What the relaxed density matrices get wrong

Example 1: methyl nitrite with its C–H7 bond stretched to 1.45 Å, in 6-31G

Methyl nitrite (CH₃NO₂, SMILES CON=O, with its heavy atoms numbered from the left), with its C–H7 bond stretched from 1.09 to 1.45 Å. Its nuclei are fixed at these points, in Å:
C 0.022 0.398 −1.314
O2 −0.004 −0.73 −0.446
N −0.005 −0.526 0.87
O4 0.018 0.615 1.236
H5 0.922 0.99 −1.129
H6 0.017 −0.002 −2.322
H7 −1.141 1.232 −1.076
We keep 24 electrons in 38 localized RHF/6-31G orbitals, and freeze 8 core electrons. Filled in Hartree–Fock: 1 = σ(C–O2), 2 = σ(C–H5), 3 = σ(C–H6), 4 = σ(C–H7), 5 = sp(O2), 6 = p(O2), 7 = σ(O2–N), 8 = sp(N), 9 = σ(N–O4), 10 = π(N–O4), 11 = sp(O4), 12 = p(O4). Empty: 13 = σ*(C–O2), 14 = σ*(C–H5), 15 = σ*(C–H6), 16 = σ*(C–H7), 17 = σ*(O2–N), 18 = σ*(N–O4), 19 = π*(N–O4). Outer (empty, and beyond the valence shells): 20–23 = s, px, py, pz on C; 24–27 = s, px, py, pz on O2; 28–31 = s, px, py, pz on N; 32–35 = s, px, py, pz on O4; 36 = s on H5; 37 = s on H6; 38 = s on H7.

H is the Hamiltonian in these orbitals, defined by its integrals rounded to doubles, and E₀ is its lowest singlet energy, in this finite basis and not the continuum. Energies are in millihartree, measured from the Hartree–Fock energy, rounded to −243.47983 hartree. Hartree–Fock means the solution that our iterations reach, which need not be the lowest. Bounds are proved, rounding errors included, and other numbers are only computed. The bounds are rounded outwards, and the windows between them come from the printed numbers. A solve can stop short of its optimum, usually by under 0.1 millihartree, so two solves of the same program can differ slightly.

A lower bound L comes from a semidefinite program that writes H − L as a sum of squares, plus terms that vanish at this electron number and spin. The P, Q and G conditions supply the squares O†O in which O is a sum of terms a_p a_q (P), of terms a†_p a†_q (Q), or of terms a†_p a_q and a constant (G). The T2′ condition supplies (C + u)†(C + u) + (C + v)(C + v)†, whose three-body parts cancel. Here C is a sum of cubic terms a†_p a_q a_r, and u and v are sums of single annihilators. The T1 condition supplies C†C + CC† with C a sum of terms a_p a_q a_r. For a singlet, T1 and T2′ each split by the spin of C, into a doublet and a quartet part. The quartet part of T2′ has no u or v, so it is plain T2. The dual program minimizes the energy over one- and two-electron density matrices that give the vanishing terms a zero mean and no allowed square a negative one. No real state need have these relaxed density matrices. A square's mean is a quadratic form in its coefficients, so each condition says that this form's matrix has no negative eigenvalue. To write it, we normal-order the terms with respect to Hartree–Fock, and count distinct products of spin-orbital operators as orthonormal.

An upper bound comes from a trial state, for which we try two or more choices of orbitals and starting point, suggested by a rough solve with the whole T2′ doublet, and keep the most promising. Apart from the bound, we compute the state's second-order perturbation correction, from a random sample of its terms if there are too many to sum. After the rough solve, each solve starts near the trial state's density matrices or from an earlier solution, so a relaxed value that hardly affects the lower bound can stay too close to the trial state's.

A selected-CI trial state of about 2 million determinants in localized orbitals gives E₀ ≤ −492.4, and second-order perturbation theory would lower its energy by 14.5. In the tables of lower bounds, each row adds its own conditions to P, Q and G. T2′ there means its doublet part. Some rows restrict the index triples pqr of C, but not u and v. Occupied means filled in Hartree–Fock, and outer orbitals are the empty ones beyond the valence shells. Before the bound comes the lowest eigenvalue of the added matrix at the relaxed density matrices of P, Q and G, in thousandths. A negative eigenvalue is a violation, and any above −0.05 is shown as 0.
conditions | T2′ triples | lowest eigenvalue | E₀ ≥ | window
(a) P, Q and G alone | 0 | – | −661.8 | 169.4
(b) T1 | – | −14.8 | −618.9 | 126.5
(c) T2′ with p occupied | 17328 | −41.4 | −584.3 | 91.9
(d) T2′ with q or r occupied | 29184 | −44.9 | −536.1 | 43.7
(e) T2′ in full | 54872 | −51.6 | −513.2 | 20.8

To see how each relaxation gets below the truth, we compare its density matrices with the trial state's, which are themselves only approximate. Write H as its Hartree–Fock energy plus the Fock operator and the repulsion, both normal-ordered with respect to Hartree–Fock. The class (pq|rs) holds the repulsion's terms that move one electron from q to p and another from s to r, and their adjoints, where f is a filled spin orbital and e an empty one. These are their means.
part of H | trial state | (a) | (b) | (c) | (d) | (e)
Fock operator | 538.0 | 860.0 | 806.7 | 798.1 | 687.2 | 621.4
(fe|fe), double excitations | −931.6 | −1279.2 | −1198.6 | −1110.1 | −1036.3 | −994.0
(fe|ef), exchange between a hole and a particle | 212.2 | 338.9 | 308.7 | 293.1 | 255.4 | 237.0
(ff|ee), attraction between a hole and a particle | −568.6 | −1928.1 | −1615.2 | −1143.1 | −881.9 | −679.4
(ff|ff), scattering of two holes | 153.2 | 743.0 | 612.0 | 354.6 | 260.8 | 184.8
(ee|ee), scattering of two particles | 154.3 | 722.2 | 579.8 | 362.4 | 257.2 | 187.2
(ff|fe), a hole making a particle–hole pair | −18.5 | −61.3 | −62.1 | −43.6 | −35.1 | −26.7
(ee|fe), a particle making a particle–hole pair | −31.4 | −57.2 | −50.1 | −95.5 | −43.3 | −43.9
total, before rounding | −492.4 | −661.7 | −618.8 | −584.2 | −536.0 | −513.4
A total can fall slightly below its proved lower bound, as the relaxed density matrices aren't fully converged.

The Fock operator charges for moving electrons. These are the changes in occupation from Hartree–Fock, in thousandths, for some of the orbitals.
orbital | trial state | (a) | (b) | (c) | (d) | (e)
1 σ(C–O2) | −30 | −44 | −42 | −46 | −34 | −35
2 σ(C–H5) | −27 | −44 | −41 | −44 | −33 | −31
3 σ(C–H6) | −26 | −42 | −39 | −42 | −31 | −31
4 σ(C–H7) | −57 | −80 | −79 | −84 | −70 | −65
5 sp(O2) | −19 | −39 | −37 | −38 | −26 | −24
6 p(O2) | −43 | −90 | −83 | −81 | −65 | −57
7 σ(O2–N) | −38 | −53 | −52 | −54 | −45 | −42
8 sp(N) | −32 | −82 | −69 | −68 | −63 | −40
9 σ(N–O4) | −28 | −35 | −35 | −37 | −30 | −30
10 π(N–O4) | −81 | −100 | −101 | −103 | −88 | −87
11 sp(O4) | −17 | −27 | −26 | −29 | −20 | −20
12 p(O4) | −31 | −85 | −76 | −67 | −71 | −40
13 σ*(C–O2) | 34 | 63 | 62 | 53 | 50 | 42
14 σ*(C–H5) | 21 | 36 | 32 | 28 | 28 | 24
15 σ*(C–H6) | 20 | 35 | 30 | 27 | 26 | 23
16 σ*(C–H7) | 54 | 79 | 76 | 74 | 68 | 61
17 σ*(O2–N) | 52 | 79 | 80 | 74 | 73 | 62
18 σ*(N–O4) | 34 | 48 | 48 | 42 | 44 | 38
19 π*(N–O4) | 108 | 198 | 182 | 246 | 151 | 128
20 outer s(C) | 1.6 | 3.4 | 3.5 | 2.6 | 2.4 | 2.1
21 outer px(C) | 3.5 | 6.9 | 7.0 | 5.5 | 5.2 | 4.5
24 outer s(O2) | 5.4 | 9.5 | 8.1 | 7.3 | 6.8 | 6.2
25 outer px(O2) | 12 | 16 | 15 | 15 | 14 | 13
28 outer s(N) | 7 | 14 | 12 | 10 | 9 | 8
29 outer px(N) | 4.6 | 9.8 | 8.6 | 8.0 | 6.9 | 5.8
36 outer s(H5) | 2.3 | 4.7 | 5.3 | 3.8 | 3.5 | 2.9

Next we sort the amplitudes ⟨a†_a↑ a†_b↓ a_j↓ a_i↑⟩ of the double excitations by their size in the trial state. The entries are the sums of their squares, in thousandths.
size (leaving out those under 0.0003) | number | trial state | (a) | (b) | (c) | (d) | (e)
over 0.03 | 17 | 84.4 | 125 | 110 | 97.8 | 93.0 | 87.2
0.01 to 0.03 | 172 | 41.4 | 82.5 | 70.7 | 64.4 | 51.4 | 46.9
0.003 to 0.01 | 882 | 25.8 | 88.5 | 66.4 | 49.8 | 37.4 | 32.1
0.001 to 0.003 | 2756 | 8.59 | 59.4 | 39.7 | 23.8 | 16.2 | 12.8
0.0003 to 0.001 | 7528 | 2.44 | 36.9 | 22.4 | 10.8 | 5.94 | 4.43

Last, in each class, some of the single means that P, Q and G get most wrong. Each is of a†_p↑ a†_r↓ a_s↓ a_q↑, normal-ordered and in thousandths, and comes after its coefficient (pq|rs) in H.

Double excitations:
p,q,r,s | (pq|rs) | trial state | (a) | (b) | (c) | (d) | (e)
2,14,2,14: σ(C–H5), σ*(C–H5), σ(C–H5), σ*(C–H5) | 158 | −80.9 | −104.2 | −93.7 | −88.9 | −85.3 | −82.4
2,13,3,16: σ(C–H5), σ*(C–O2), σ(C–H6), σ*(C–H7) | −10 | 5.8 | 28.0 | 15.3 | 9.1 | 11.4 | 7.1
2,13,4,15: σ(C–H5), σ*(C–O2), σ(C–H7), σ*(C–H6) | −10 | 5.4 | 28.2 | 14.9 | 10.5 | 9.6 | 6.6
3,15,3,15: σ(C–H6), σ*(C–H6), σ(C–H6), σ*(C–H6) | 159 | −80.7 | −103.9 | −93.8 | −88.7 | −85.2 | −82.3
6,19,6,19: p(O2), π*(N–O4), p(O2), π*(N–O4) | 59 | −45.8 | −73.8 | −66.0 | −60.5 | −53.1 | −50.5
8,19,8,19: sp(N), π*(N–O4), sp(N), π*(N–O4) | 65 | −51.4 | −74.0 | −63.2 | −61.4 | −61.3 | −54.3

Exchange between a hole and a particle:
p,q,r,s | (pq|rs) | trial state | (a) | (b) | (c) | (d) | (e)
6,19,19,6: p(O2), π*(N–O4), π*(N–O4), p(O2) | 59 | 8.6 | 19.7 | 16.6 | 19.8 | 14.1 | 12.2
10,19,17,12: π(N–O4), π*(N–O4), σ*(O2–N), p(O4) | 56 | 8.1 | 13.3 | 11.8 | 10.5 | 9.5 | 9.0
12,17,17,12: p(O4), σ*(O2–N), σ*(O2–N), p(O4) | 31 | 4.9 | 10.5 | 9.3 | 8.3 | 7.5 | 6.5

Attraction between a hole and a particle:
p,q,r,s | (pq|rs) | trial state | (a) | (b) | (c) | (d) | (e)
4,4,19,19: σ(C–H7), σ(C–H7), π*(N–O4), π*(N–O4) | 208 | −1.6 | −17.4 | −16.4 | −3.0 | −4.4 | −2.3
6,6,19,19: p(O2), p(O2), π*(N–O4), π*(N–O4) | 371 | −4.7 | −19.7 | −16.5 | −12.3 | −8.7 | −6.2
8,8,19,19: sp(N), sp(N), π*(N–O4), π*(N–O4) | 556 | −5.5 | −25.1 | −19.9 | −21.1 | −13.0 | −8.0
12,12,19,19: p(O4), p(O4), π*(N–O4), π*(N–O4) | 492 | −3.5 | −17.1 | −19.1 | −13.1 | −9.0 | −5.0

Scattering of two holes:
p,q,r,s | (pq|rs) | trial state | (a) | (b) | (c) | (d) | (e)
4,4,10,10: σ(C–H7), σ(C–H7), π(N–O4), π(N–O4) | 203 | 1.1 | 12.8 | 9.6 | 3.9 | 2.4 | 1.6
6,6,8,8: p(O2), p(O2), sp(N), sp(N) | 340 | 0.9 | 13.9 | 8.2 | 5.8 | 4.9 | 1.9
8,8,8,8: sp(N), sp(N), sp(N), sp(N) | 823 | 7.9 | 21.2 | 18.1 | 15.1 | 11.5 | 9.0

Scattering of two particles:
p,q,r,s | (pq|rs) | trial state | (a) | (b) | (c) | (d) | (e)
13,13,19,19: σ*(C–O2), σ*(C–O2), π*(N–O4), π*(N–O4) | 284 | 1.7 | 17.0 | 15.8 | 6.9 | 5.8 | 3.1
15,15,19,19: σ*(C–H6), σ*(C–H6), π*(N–O4), π*(N–O4) | 185 | 0.5 | 12.3 | 8.2 | 2.4 | 1.8 | 0.9
16,16,19,19: σ*(C–H7), σ*(C–H7), π*(N–O4), π*(N–O4) | 206 | 1.6 | 17.8 | 17.9 | 7.7 | 4.7 | 2.7
19,19,19,19: π*(N–O4), π*(N–O4), π*(N–O4), π*(N–O4) | 587 | 30.8 | 49.1 | 54.4 | 46.7 | 40.0 | 33.5

A hole making a particle–hole pair:
p,q,r,s | (pq|rs) | trial state | (a) | (b) | (c) | (d) | (e)
6,6,6,19: p(O2), p(O2), p(O2), π*(N–O4) | −118 | 3.4 | 10.4 | 8.6 | 8.7 | 6.4 | 5.2
10,19,12,12: π(N–O4), π*(N–O4), p(O4), p(O4) | −159 | 1.6 | 6.3 | 5.0 | 5.4 | 4.5 | 2.5

A particle making a particle–hole pair:
p,q,r,s | (pq|rs) | trial state | (a) | (b) | (c) | (d) | (e)
4,16,19,16: σ(C–H7), σ*(C–H7), π*(N–O4), σ*(C–H7) | −11 | −0.9 | −4.9 | −4.0 | 0.5 | −2.3 | −1.8
4,19,19,19: σ(C–H7), π*(N–O4), π*(N–O4), π*(N–O4) | 21 | −0.4 | −4.9 | −2.9 | −3.8 | −0.7 | −0.7
6,19,19,19: p(O2), π*(N–O4), π*(N–O4), π*(N–O4) | 58 | −2.0 | −7.2 | −7.1 | −11.2 | −3.8 | −3.5
8,19,19,18: sp(N), π*(N–O4), π*(N–O4), σ*(N–O4) | 21 | −0.4 | −5.3 | −2.6 | −5.8 | −1.0 | −0.7

With P, Q and G alone, 15 of the 26 errors here that have a nonzero coefficient lower the energy. Over whole classes, that relaxation's errors are 322.0 in the Fock operator, −347.6 in the double excitations, 126.7 in the exchange, −1359.5 + 589.8 + 567.9 = −201.8 in the attraction and scattering together, and −42.8 − 25.8 = −68.6 in the last two classes.

Example 2: oxaziridine with its N–O bond stretched to 1.60 Å, in the valence orbitals of 6-31G

The definitions and methods carry over from above, with every symbol now referring to this example.

Oxaziridine (CH₃NO, SMILES C1NO1), with its N–O bond stretched from 1.42 to 1.60 Å. Its nuclei are fixed at these points, in Å:
C −0.019 −0.252 0.685
N 0.175 −0.569 −0.684
O −0.04 0.896 −0.081
H4 0.866 −0.383 1.308
H5 −0.954 −0.521 1.182
H6 −0.702 −0.77 −1.166
We keep 18 electrons in 15 localized RHF/6-31G valence orbitals, freeze 6 core electrons and leave out everything beyond the span of the intrinsic atomic orbitals (built on a minimal ANO-RCC basis). Filled in Hartree–Fock: 1 = σ(C–N), 2 = σ(C–O), 3 = σ(C–H4), 4 = σ(C–H5), 5 = sp(N), 6 = σ(N–O), 7 = σ(N–H6), 8 = s(O), 9 = p(O). Empty: 10 = σ*(C–N), 11 = σ*(C–O), 12 = σ*(C–H4), 13 = σ*(C–H5), 14 = σ*(N–O), 15 = σ*(N–H6).

Energies are in millihartree, measured from the Hartree–Fock energy, rounded to −168.70437 hartree.

A selected-CI trial state of about 1.4 million determinants in localized orbitals gives E₀ ≤ −195.9, and second-order perturbation theory would lower its energy by 0.01. Occupied means filled in Hartree–Fock.
conditions | T2′ triples | lowest eigenvalue | E₀ ≥ | window
(a) P, Q and G alone | 0 | – | −248.0 | 52.1
(b) T1 | – | −13.1 | −224.7 | 28.8
(c) T2′ with q and r occupied | 1215 | −18.7 | −223.4 | 27.5
(d) T2′ with at least two indices occupied | 2187 | −24.2 | −210.4 | 14.5
(e) T2′ in full | 3375 | −31.6 | −197.8 | 1.9

part of H | trial state | (a) | (b) | (c) | (d) | (e)
Fock operator | 260.4 | 349.7 | 317.9 | 331.5 | 305.6 | 267.7
(fe|fe), double excitations | −378.2 | −483.1 | −437.9 | −431.2 | −406.9 | −382.4
(fe|ef), exchange between a hole and a particle | 76.7 | 109.6 | 95.4 | 96.9 | 89.5 | 77.6
(ff|ee), attraction between a hole and a particle | −307.4 | −731.3 | −575.1 | −626.0 | −412.4 | −316.9
(ff|ff), scattering of two holes | 83.4 | 264.7 | 193.8 | 215.1 | 121.3 | 85.7
(ee|ee), scattering of two particles | 81.3 | 263.2 | 200.5 | 218.1 | 119.7 | 83.6
(ff|fe), a hole making a particle–hole pair | −6.5 | −9.5 | −6.1 | −8.0 | −10.0 | −6.8
(ee|fe), a particle making a particle–hole pair | −5.7 | −11.3 | −13.0 | −19.8 | −17.2 | −6.3
total, before rounding | −195.9 | −248.0 | −224.7 | −223.4 | −210.4 | −197.8

These are the changes in occupation from Hartree–Fock, in thousandths, for some of the orbitals.
orbital | trial state | (a) | (b) | (c) | (d) | (e)
1 σ(C–N) | −35 | −46 | −41 | −43 | −42 | −36
2 σ(C–O) | −36 | −47 | −42 | −44 | −43 | −38
3 σ(C–H4) | −23 | −32 | −30 | −27 | −27 | −24
5 sp(N) | −12 | −28 | −24 | −37 | −23 | −13
6 σ(N–O) | −83 | −93 | −88 | −89 | −92 | −84
7 σ(N–H6) | −24 | −30 | −27 | −28 | −27 | −25
8 s(O) | −8 | −11 | −11 | −10 | −10 | −8
9 p(O) | −5 | −14 | −14 | −18 | −9 | −5
10 σ*(C–N) | 38 | 48 | 49 | 52 | 47 | 39
11 σ*(C–O) | 37 | 48 | 46 | 50 | 45 | 38
12 σ*(C–H4) | 24 | 33 | 28 | 31 | 28 | 24
14 σ*(N–O) | 101 | 138 | 122 | 123 | 118 | 103
15 σ*(N–H6) | 26 | 33 | 33 | 34 | 31 | 27

Next we sort the amplitudes ⟨a†_a↑ a†_b↓ a_j↓ a_i↑⟩ of the double excitations by their size in the trial state.
size (leaving out those under 0.0003) | number | trial state | (a) | (b) | (c) | (d) | (e)
over 0.03 | 13 | 75.0 | 96.6 | 86.7 | 86.7 | 80.6 | 75.6
0.01 to 0.03 | 83 | 21.3 | 40.0 | 32.9 | 29.8 | 26.0 | 21.9
0.003 to 0.01 | 289 | 8.87 | 41.6 | 18.1 | 15.8 | 12.2 | 9.35
0.001 to 0.003 | 587 | 1.89 | 16.5 | 6.79 | 4.18 | 3.07 | 2.03
0.0003 to 0.001 | 934 | 0.36 | 9.1 | 2.6 | 1.1 | 0.78 | 0.41

Last, in each class, some of the single means that P, Q and G get most wrong.

Double excitations:
p,q,r,s | (pq|rs) | trial state | (a) | (b) | (c) | (d) | (e)
1,13,3,11: σ(C–N), σ*(C–H5), σ(C–H4), σ*(C–O) | −9 | 4.6 | 28.1 | 11.5 | 9.5 | 6.3 | 4.9
1,12,4,11: σ(C–N), σ*(C–H4), σ(C–H5), σ*(C–O) | −9 | 4.4 | 28.7 | 11.6 | 9.3 | 6.1 | 4.7
2,10,3,13: σ(C–O), σ*(C–N), σ(C–H4), σ*(C–H5) | −8 | 3.6 | 24.4 | 9.7 | 7.7 | 5.0 | 3.9
2,12,4,10: σ(C–O), σ*(C–H4), σ(C–H5), σ*(C–N) | −8 | 3.8 | 25.6 | 10.6 | 7.9 | 5.2 | 4.0
5,10,5,15: sp(N), σ*(C–N), sp(N), σ*(N–H6) | 22 | −11.7 | −33.1 | −23.1 | −17.4 | −14.7 | −12.2

Exchange between a hole and a particle:
p,q,r,s | (pq|rs) | trial state | (a) | (b) | (c) | (d) | (e)
2,11,12,9: σ(C–O), σ*(C–O), σ*(C–H4), p(O) | 25 | 2.0 | 3.9 | 3.1 | 2.5 | 2.4 | 2.1
3,14,14,4: σ(C–H4), σ*(N–O), σ*(N–O), σ(C–H5) | 0 | 0.0 | −2.2 | −0.8 | −0.3 | −0.1 | −0.1
6,11,11,6: σ(N–O), σ*(C–O), σ*(C–O), σ(N–O) | 27 | −0.3 | −2.2 | −1.3 | −1.6 | −0.5 | −0.3
6,14,14,6: σ(N–O), σ*(N–O), σ*(N–O), σ(N–O) | 197 | 6.6 | 8.7 | 7.5 | 7.2 | 8.0 | 6.5

Attraction between a hole and a particle:
p,q,r,s | (pq|rs) | trial state | (a) | (b) | (c) | (d) | (e)
1,1,14,14: σ(C–N), σ(C–N), σ*(N–O), σ*(N–O) | 493 | −4.4 | −14.0 | −10.5 | −11.7 | −6.7 | −4.6
2,2,14,14: σ(C–O), σ(C–O), σ*(N–O), σ*(N–O) | 483 | −5.3 | −14.1 | −10.5 | −12.5 | −7.4 | −5.6

Scattering of two holes:
p,q,r,s | (pq|rs) | trial state | (a) | (b) | (c) | (d) | (e)
1,1,2,2: σ(C–N), σ(C–N), σ(C–O), σ(C–O) | 388 | 1.4 | 8.2 | 3.5 | 6.6 | 2.9 | 1.5
3,3,3,3: σ(C–H4), σ(C–H4), σ(C–H4), σ(C–H4) | 703 | 8.7 | 15.0 | 11.1 | 11.6 | 9.9 | 8.8
4,4,4,4: σ(C–H5), σ(C–H5), σ(C–H5), σ(C–H5) | 701 | 8.6 | 15.0 | 11.0 | 11.5 | 9.8 | 8.6

Scattering of two particles:
p,q,r,s | (pq|rs) | trial state | (a) | (b) | (c) | (d) | (e)
10,10,14,14: σ*(C–N), σ*(C–N), σ*(N–O), σ*(N–O) | 471 | 4.4 | 15.7 | 12.5 | 11.3 | 6.5 | 4.7
11,11,14,14: σ*(C–O), σ*(C–O), σ*(N–O), σ*(N–O) | 450 | 3.5 | 16.7 | 12.2 | 16.8 | 7.0 | 3.9
12,12,14,14: σ*(C–H4), σ*(C–H4), σ*(N–O), σ*(N–O) | 282 | 0.8 | 9.7 | 6.0 | 9.0 | 3.0 | 1.0
14,14,15,15: σ*(N–O), σ*(N–O), σ*(N–H6), σ*(N–H6) | 445 | 2.0 | 11.4 | 8.5 | 9.4 | 3.5 | 2.1

A hole making a particle–hole pair:
p,q,r,s | (pq|rs) | trial state | (a) | (b) | (c) | (d) | (e)
1,1,3,15: σ(C–N), σ(C–N), σ(C–H4), σ*(N–H6) | −6 | 0.0 | 1.5 | 0.1 | 0.2 | 0.2 | 0.0
1,6,3,15: σ(C–N), σ(N–O), σ(C–H4), σ*(N–H6) | 0 | 0.0 | −1.4 | −0.2 | −0.1 | −0.1 | 0.0
2,6,7,12: σ(C–O), σ(N–O), σ(N–H6), σ*(C–H4) | −2 | 0.0 | −2.2 | −0.3 | −0.1 | −0.1 | 0.0
4,11,5,6: σ(C–H5), σ*(C–O), sp(N), σ(N–O) | 0 | −0.1 | −1.8 | −0.1 | −0.2 | −0.1 | −0.1

A particle making a particle–hole pair:
p,q,r,s | (pq|rs) | trial state | (a) | (b) | (c) | (d) | (e)
1,14,14,11: σ(C–N), σ*(N–O), σ*(N–O), σ*(C–O) | 1 | −0.2 | −2.6 | −0.6 | −2.1 | −1.0 | −0.2
5,15,14,10: sp(N), σ*(N–H6), σ*(N–O), σ*(C–N) | 8 | −0.3 | −3.9 | −1.0 | −5.1 | −2.5 | −0.3
6,14,14,10: σ(N–O), σ*(N–O), σ*(N–O), σ*(C–N) | −28 | −0.2 | 2.4 | 0.6 | 0.8 | 1.0 | −0.2
6,14,14,11: σ(N–O), σ*(N–O), σ*(N–O), σ*(C–O) | −32 | 1.0 | 5.2 | 2.6 | 3.9 | 3.2 | 1.0

With P, Q and G alone, 13 of the 23 errors here that have a nonzero coefficient lower the energy. Over whole classes, that relaxation's errors are 89.3 in the Fock operator, −104.9 in the double excitations, 32.9 in the exchange, −423.9 + 181.3 + 181.9 = −60.7 in the attraction and scattering together, and −3.0 − 5.6 = −8.6 in the last two classes.

Example 3: methyl isocyanate with its C3–O bond stretched to 1.35 Å, in STO-3G

The definitions and methods carry over from above, with every symbol now referring to this example.

Methyl isocyanate (C₂H₃NO, SMILES CN=C=O, with its heavy atoms numbered from the left), with its C3–O bond stretched from 1.16 to 1.35 Å. Its nuclei are fixed at these points, in Å:
C1 0.116 −1.802 0
N −0.306 −0.453 0
C3 0.001 0.692 0
O 0.1 2.038 0
H5 0.708 −2.025 0.891
H6 0.708 −2.025 −0.891
H7 −0.777 −2.425 0
We keep 22 electrons in 19 localized RHF/STO-3G orbitals, and freeze 8 core electrons. Filled in Hartree–Fock: 1 = σ(C1–N), 2 = σ(C1–H5), 3 = σ(C1–H6), 4 = σ(C1–H7), 5 = σ(N–C3), 6 = π(N–C3), 7 = πz(N–C3), 8 = σ(C3–O), 9 = π(C3–O), 10 = s(O), 11 = pz(O). Empty: 12 = σ*(C1–N), 13 = σ*(C1–H5), 14 = σ*(C1–H6), 15 = σ*(C1–H7), 16 = σ*(N–C3), 17 = πz*(N–C3–O), 18 = π*(N–C3–O), 19 = σ*(C3–O).

Energies are in millihartree, measured from the Hartree–Fock energy, rounded to −204.04508 hartree.

We use the doublet part of T2′, in which C has spin ½ and is a sum of terms E_pq a_r, where E_pq = a†_p↑ a_q↑ + a†_p↓ a_q↓.

A selected-CI trial state of about 2 million determinants in localized orbitals gives E₀ ≤ −303.6, and second-order perturbation theory would lower its energy by 0.37. Occupied means filled in Hartree–Fock.
conditions | T2′ triples | lowest eigenvalue | E₀ ≥ | window
(a) P, Q and G alone | 0 | – | −386.4 | 82.8
(b) T2′ with a repeated index | 1045 | −12.4 | −372.8 | 69.2
(c) T2′ with p empty and q and r occupied, or the reverse | 1672 | −20.3 | −356.2 | 52.6
(d) T2′ in full | 6859 | −41.9 | −308.1 | 4.5

part of H | trial state | (a) | (b) | (c) | (d)
Fock operator | 392.2 | 532.8 | 514.7 | 523.9 | 411.4
(fe|fe), double excitations | −568.6 | −738.5 | −711.7 | −664.6 | −578.1
(fe|ef), exchange between a hole and a particle | 160.3 | 222.6 | 217.9 | 225.9 | 164.1
(ff|ee), attraction between a hole and a particle | −472.0 | −1085.1 | −949.1 | −1014.8 | −500.7
(ff|ff), scattering of two holes | 143.7 | 396.6 | 334.1 | 368.5 | 151.3
(ee|ee), scattering of two particles | 128.5 | 388.5 | 325.2 | 361.4 | 136.3
(ff|fe), a hole making a particle–hole pair | −68.9 | −73.0 | −73.8 | −100.9 | −72.0
(ee|fe), a particle making a particle–hole pair | −18.8 | −30.3 | −30.0 | −55.6 | −20.2
total, before rounding | −303.7 | −386.3 | −372.7 | −356.1 | −307.9

These are the changes in occupation from Hartree–Fock, in thousandths, for some of the orbitals.
orbital | trial state | (a) | (b) | (c) | (d)
1 σ(C1–N) | −23 | −33 | −32 | −32 | −24
2 σ(C1–H5) | −23 | −32 | −30 | −29 | −23
5 σ(N–C3) | −16 | −21 | −21 | −20 | −17
6 π(N–C3) | −53 | −73 | −71 | −78 | −56
8 σ(C3–O) | −42 | −51 | −50 | −51 | −44
9 π(C3–O) | −78 | −100 | −100 | −105 | −82
10 s(O) | −9 | −12 | −12 | −12 | −10
11 pz(O) | −63 | −85 | −84 | −89 | −67
12 σ*(C1–N) | 26 | 47 | 45 | 47 | 28
13 σ*(C1–H5) | 23 | 33 | 31 | 29 | 23
16 σ*(N–C3) | 24 | 35 | 34 | 34 | 26
17 πz*(N–C3–O) | 116 | 139 | 141 | 147 | 122
18 π*(N–C3–O) | 121 | 151 | 148 | 166 | 127
19 σ*(C3–O) | 51 | 70 | 70 | 69 | 55

Next we sort the amplitudes ⟨a†_a↑ a†_b↓ a_j↓ a_i↑⟩ of the double excitations by their size in the trial state.
size (leaving out those under 0.0003) | number | trial state | (a) | (b) | (c) | (d)
over 0.03 | 20 | 94.5 | 139 | 129 | 129 | 96.7
0.01 to 0.03 | 106 | 26.3 | 51.4 | 50.3 | 40.6 | 27.5
0.003 to 0.01 | 413 | 12.4 | 56.5 | 40.9 | 25.5 | 13.4
0.001 to 0.003 | 801 | 2.39 | 20.2 | 15.3 | 5.38 | 2.70
0.0003 to 0.001 | 1672 | 0.57 | 13 | 8.9 | 2.1 | 0.71

Last, in each class, some of the single means that P, Q and G get most wrong.

Double excitations:
p,q,r,s | (pq|rs) | trial state | (a) | (b) | (c) | (d)
1,14,2,15: σ(C1–N), σ*(C1–H6), σ(C1–H5), σ*(C1–H7) | −9 | 3.8 | 27.4 | 18.8 | 5.9 | 4.1
1,15,3,13: σ(C1–N), σ*(C1–H7), σ(C1–H6), σ*(C1–H5) | −9 | 3.8 | 27.3 | 18.7 | 5.8 | 4.1
2,12,3,15: σ(C1–H5), σ*(C1–N), σ(C1–H6), σ*(C1–H7) | −12 | 5.6 | 30.6 | 20.9 | 8.9 | 5.9
2,12,4,14: σ(C1–H5), σ*(C1–N), σ(C1–H7), σ*(C1–H6) | −12 | 5.6 | 30.2 | 20.4 | 8.8 | 5.9
6,18,6,18: π(N–C3), π*(N–C3–O), π(N–C3), π*(N–C3–O) | 110 | −78.3 | −102.6 | −97.2 | −101.3 | −79.8

Exchange between a hole and a particle:
p,q,r,s | (pq|rs) | trial state | (a) | (b) | (c) | (d)
6,17,17,6: π(N–C3), πz*(N–C3–O), πz*(N–C3–O), π(N–C3) | 20 | −1.8 | −5.2 | −3.1 | −5.9 | −1.6
7,18,18,7: πz(N–C3), π*(N–C3–O), π*(N–C3–O), πz(N–C3) | 14 | −1.5 | −5.3 | −2.9 | −5.3 | −1.4
9,17,17,9: π(C3–O), πz*(N–C3–O), πz*(N–C3–O), π(C3–O) | 9 | −1.2 | −4.4 | −3.2 | −6.1 | −1.2
9,18,17,11: π(C3–O), π*(N–C3–O), πz*(N–C3–O), pz(O) | 87 | 22.1 | 26.4 | 27.1 | 28.5 | 22.5

Attraction between a hole and a particle:
p,q,r,s | (pq|rs) | trial state | (a) | (b) | (c) | (d)
6,6,18,18: π(N–C3), π(N–C3), π*(N–C3–O), π*(N–C3–O) | 467 | −11.6 | −22.0 | −20.1 | −23.4 | −12.8
7,7,17,17: πz(N–C3), πz(N–C3), πz*(N–C3–O), πz*(N–C3–O) | 496 | −14.3 | −24.3 | −22.8 | −24.9 | −15.5
9,9,18,18: π(C3–O), π(C3–O), π*(N–C3–O), π*(N–C3–O) | 441 | −14.8 | −24.0 | −22.4 | −26.5 | −15.3

Scattering of two holes:
p,q,r,s | (pq|rs) | trial state | (a) | (b) | (c) | (d)
6,6,6,6: π(N–C3), π(N–C3), π(N–C3), π(N–C3) | 627 | 11.0 | 20.3 | 17.6 | 21.4 | 11.7
7,7,7,7: πz(N–C3), πz(N–C3), πz(N–C3), πz(N–C3) | 591 | 12.4 | 20.8 | 18.7 | 21.4 | 13.0

Scattering of two particles:
p,q,r,s | (pq|rs) | trial state | (a) | (b) | (c) | (d)
12,12,17,17: σ*(C1–N), σ*(C1–N), πz*(N–C3–O), πz*(N–C3–O) | 349 | 2.2 | 12.6 | 10.4 | 12.2 | 2.5
17,17,17,17: πz*(N–C3–O), πz*(N–C3–O), πz*(N–C3–O), πz*(N–C3–O) | 523 | 22.4 | 32.8 | 31.7 | 33.1 | 23.6
18,18,18,18: π*(N–C3–O), π*(N–C3–O), π*(N–C3–O), π*(N–C3–O) | 534 | 24.2 | 36.6 | 34.7 | 38.3 | 25.3

A hole making a particle–hole pair:
p,q,r,s | (pq|rs) | trial state | (a) | (b) | (c) | (d)
6,11,11,12: π(N–C3), pz(O), pz(O), σ*(C1–N) | 1 | 0.3 | 3.7 | 1.3 | 3.0 | 0.4
9,9,9,18: π(C3–O), π(C3–O), π(C3–O), π*(N–C3–O) | 150 | −12.2 | −16.6 | −16.9 | −17.0 | −12.8
9,9,11,17: π(C3–O), π(C3–O), pz(O), πz*(N–C3–O) | 119 | −9.6 | −12.3 | −11.8 | −12.9 | −9.8
11,11,11,17: pz(O), pz(O), pz(O), πz*(N–C3–O) | 155 | −9.4 | −13.5 | −13.8 | −14.5 | −9.9

A particle making a particle–hole pair:
p,q,r,s | (pq|rs) | trial state | (a) | (b) | (c) | (d)
6,19,18,19: π(N–C3), σ*(C3–O), π*(N–C3–O), σ*(C3–O) | −15 | 0.5 | 4.0 | 4.4 | 6.1 | 0.8
9,18,18,18: π(C3–O), π*(N–C3–O), π*(N–C3–O), π*(N–C3–O) | −47 | 9.9 | 13.3 | 14.8 | 12.5 | 10.3

With P, Q and G alone, 16 of the 23 errors here that have a nonzero coefficient lower the energy. Over whole classes, that relaxation's errors are 140.6 in the Fock operator, −169.9 in the double excitations, 62.3 in the exchange, −613.1 + 252.9 + 260.0 = −100.2 in the attraction and scattering together, and −4.1 − 11.5 = −15.6 in the last two classes.